Finite-size gap criteria for an AKLT chain with biaxial anisotropy

On an infinite chain with the Cartesian spin-1 states |x⟩, |y⟩, |z⟩, Ω has amplitudes ⋯A(s₁)A(s₂)⋯, where
A(x) = [[0,1], [1,0]]
A(y) = [[0,2], [−2,0]]
A(z) = [[5,0], [0,−5]]
In H = Σhᵢ, each h projects 2 adjacent sites on the kernel of their density matrix in Ω. Bound the bulk gap Δ.

All bounds are rounded outwards (lower ones down, upper ones up). The percentage width comes from the printed bounds, as does the factor after “at least”, which is rounded down.

The entries of A(s₁)A(s₂) give the 2-site states that occur in Ω:
(1,1): |xx⟩ − 2|xy⟩ + 2|yx⟩ − 4|yy⟩ + 25|zz⟩
(1,2): −5|xz⟩ − 10|yz⟩ + 5|zx⟩ + 10|zy⟩
(2,1): 5|xz⟩ − 10|yz⟩ − 5|zx⟩ + 10|zy⟩
(2,2): |xx⟩ + 2|xy⟩ − 2|yx⟩ − 4|yy⟩ + 25|zz⟩
They span 4 of 9 dimensions. Products of length 2 span all 2×2 matrices and 3 sites have exactly 4 zero-energy states. So on any longer stretch those differ only by their end indices, and Ω is the infinite chain's only one. The range of h is the orthogonal complement, spanned by these vectors:
4|xx⟩ + |yy⟩; |xx⟩ − 6|yy⟩ − |zz⟩
|xy⟩ + |yx⟩
|xz⟩ + |zx⟩
|yz⟩ + |zy⟩

H² is H plus anticommutators, and only those of overlapping terms can be negative. Projectors obey {h₁,h₂} ≥ −c(h₁ + h₂), where c² is the largest eigenvalue x < 1 of h₁h₂. Its distinct blocks with such an x above 0:
On the 7 states connected to |xxx⟩ h₁ and h₂ have ranks 4 and 4; (103041x − 25600)(4x − 1)(x − 1)² = 0; x = 1/4
On the 7 states connected to |xxy⟩ h₁ and h₂ have ranks 4 and 4; (412164x − 93025)(4x − 1)(x − 1)² = 0; x = 1/4
On the 7 states connected to |xxz⟩ h₁ and h₂ have ranks 4 and 4; (103041x − 23104)(4x − 1)(x − 1)² = 0; x = 1/4
On the 6 states connected to |xyz⟩ h₁ and h₂ have ranks 3 and 3; (4x − 1)²(x − 1) = 0; x = 1/4
So c ≤ 1/2: H² ≥ (1 − 2c)H just fails.

Finite-size criteria. Let εₘ be the least nonzero level of m consecutive terms. Here ε₂ ≥ 1/2, so for weights wⱼ the translates of (Σwⱼhⱼ)² sum to at least ε₂(Σwⱼ)²H/2, by Cauchy–Schwarz. That sum counts the products of terms n apart with weight qₙ = Σwⱼwⱼ₊ₙ. Compared with q₁H², it lacks only products of commuting terms, which are ≥ 0, and h² = h bounds its excess.
Knabe's flat weights: w = (1, 1), q = (2, 1), so H² + H ≥ (2²/2)·1/2H, which is empty unless ε₂ > 1/2.

The transfer map E(X) = ΣA(s)XA(s)ᵀ is [[25,5], [5,25]] on X₁₁,X₂₂ and [[−25,−3], [−3,−25]] on X₁₂,X₂₁. From (x + 28)(x + 22)(x − 20)(x − 30) = 0 its top eigenvalue is λ = 30, with left eigenvector L = diag(1, 1) and right R = diag(1, 1). The next in modulus is −28, so the correlation length is 14.5.

One site has density matrix [[1,0,0], [0,4,0], [0,0,25]]/30. A single mode Σₓe^(ikx)(Oₓ − ⟨O⟩)Ω is orthogonal to Ω, so Δ is at most its energy f/S, where f and S are the Fourier sums over all x of ⟨O₀†HOₓ⟩ and of the connected Cₓ = ⟨O₀†Oₓ⟩. Leaving out each O that repeats a bound:
O | ⟨O⟩ | C₀, C₁, C₂ | f | k | S | Δ ≤
|x⟩⟨x| | 1/30 | 29/900, 0, 0 | 199/5778 − 0.0300 cos k | 0 | 29/900 | 0.138
|x⟩⟨y| | 0 | 2/15, −1/225, −2/675 | 398/2889 − (7382/72225) cos k | 0 | 8/75 | 1/3
|x⟩⟨z| | 0 | 5/6, −1/36, 11/540 | 4975/5778 + (1525/2889) cos k | π | 25/24 | 308/963
|y⟩⟨y| | 2/15 | 26/225, 0, 0 | 434/2889 − 0.08089 cos k | 0 | 26/225 | 0.601
|y⟩⟨z| | 0 | 5/6, −1/9, 14/135 | 5425/5778 + (1300/2889) cos k | π | 25/6 | 113/963
|z⟩⟨x| | 0 | 1/30, −1/36, 11/540 | 0.00703 − 0.00480 cos k | π | 29/120 | 0.0490
|z⟩⟨y| | 0 | 2/15, −1/9, 14/135 | 0.0281 + 0.00745 cos k | π | 52/15 | 0.00596
|z⟩⟨z| | 5/6 | 5/36, 0, 0 | 1015/5778 − (295/2889) cos k | 0 | 5/36 | 170/321
Optimizing a plane wave of one tensor B that replaces the A's on 1, 2, 3, 4, 5 sites (8, 24, 72, 216, 648 parameters, 2 s) gives Δ ≤ 0.00238, 0.00238, 0.00238, 0.00238, 0.00238 at k = π.

The lower bounds from each length follow, but no length makes a finite-size criterion positive. A semidefinite program also finds a γ for which H² − γH splits into positive m-term pieces and positive distant products, so Δ ≥ γ.
m | largest matrix | εₘ ≥ | unknowns in the program | γ | seconds
2 | 7 | 1/2 | 6 | none | 0.01
3 | 21 | 0.2936 | 78 | 0.00105 | 0.04
4 | 61 | 0.1922 | 780 | 0.00156 | 0.4
5 | 183 | 0.1355 | 7260 | 0.00184 | 59
6 | 547 | 0.1008 | – | not run | 0.7

So 0.00184 ≤ Δ ≤ 0.00238, a width of 23% of the upper bound. The level ε₆ exceeds Δ by a factor of at least 42.

Multiplying A(x) by t and rebuilding h gives these brackets, from γ on 4 terms and B on 4 sites:
t | correlation length | Δ
1/3 | 131 | 0.0000192 to 0.0000294
1/2 | 58.0 | 0.0000974 to 0.000149
1 | 14.5 | 0.00156 to 0.00238
2 | 3.60 | 0.0249 to 0.0371
3 | 4.23 | 0.0227 to 0.0272